The lowest S level of four bosons on a centre of charge 8, by a homotopy in the repulsion

Four identical spinless bosons of unit mass and charge −1 move around a fixed charge Z = 8. In the continuum and in atomic units, H = Σᵢ(pᵢ²/2 − 8/rᵢ) + Σᵢ<ⱼ 1/rᵢⱼ. The sector S has L = 0 and even parity, with multiplets at E₁ ≤ E₂ ≤ …. Enclose E₁, starting from the fact that E₄ and the levels below it are at least what they would be without repulsion.

Bounds on energies are rounded outwards (lower ones down, upper ones up). Gaps and distances come from the printed numbers.

In lengths 1/Z, H/Z² = H₀ + λV, where H₀ is hydrogenic, V is the repulsion and λ = 1/Z. As V ≥ 0, each level eₖ(λ) rises with λ, so a lower bound proved at one λ holds at all larger ones. Near λ = 0:
k | configuration | eₖ(0) | slope
1 | 1s⁴ | −2 ≥ −2.00000 | 3.7500
2 | 1s³2s | −13/8 ≥ −1.62500 | 2.5705
3 | 1s³3s | −14/9 ≥ −1.55556 | 2.1908
4 | 1s³4s | −49/32 ≥ −1.53125 | 2.0549

Temple's inequality needs a lower bound on e₂ above the trial energy. To first order, e₁ passes e₂(0) at Z = 3.7500/0.37500 = 10.0. So we start higher, from ρ = e₄(0), and raise λ, if there's room, until the level beneath has nearly reached ρ. The Lehmann–Goerisch method, in ball arithmetic, then bounds all levels under ρ from below, and the best bound so far on the top one is the next ρ. The trial functions are sums of Gaussians exp(−Σ aᵢⱼ rᵢ·rⱼ), projected on S.

1. λ = 0.0107, with ρ = −1.53125 ≤ e₄. First order would put e₃ at −1.5321. With 320 Gaussians (270 s) the Ritz values are −1.96013, −1.59769 and −1.53225, and the lower bounds −1.96014, −1.59772 and −1.53336. The top Ritz value is 0.00100 below ρ, and the new bound on e₃ is 0.00111 below that.
2. λ = 0.0362, with ρ = −1.53336 ≤ e₃. First order would put e₂ at −1.5319. With 280 Gaussians (200 s) the Ritz values are −1.86723 and −1.53428, and the lower bounds −1.86724 and −1.53515. The top Ritz value is 0.00092 below ρ, and the new bound on e₂ is 0.00087 below that.

So E₂ ≥ −1.53515Z² for every Z ≤ 27.6. The chain has kept 96% of the distance from e₂(0) to e₄(0). With this ρ, one vector of 240 Gaussians, reoptimized for each Z, gives the following, where gaps are relative to the upper bound's rise above e₁(0).
Z | e₁ ≤ | distance below ρ | e₁ ≥ | gap
7 | −1.510670 | −0.024480 | no bound | –
8 | −1.566768 | 0.031618 | −1.566778 | 0.0023%
9 | −1.611401 | 0.076251 | −1.611405 | 0.0010%
11 | −1.677885 | 0.142735 | −1.677887 | 0.00062%

For Z = 8, multiplying by 64 gives −100.273792 ≤ E₁ ≤ −100.273152 and E₂ − E₁ ≥ 2.0. The bare e₂(0) would have been 0.058 too low. No such chain can start above H₀'s continuum, which is no higher than −3/2 in this sector. To first order e₁ gets there at Z = 7.5.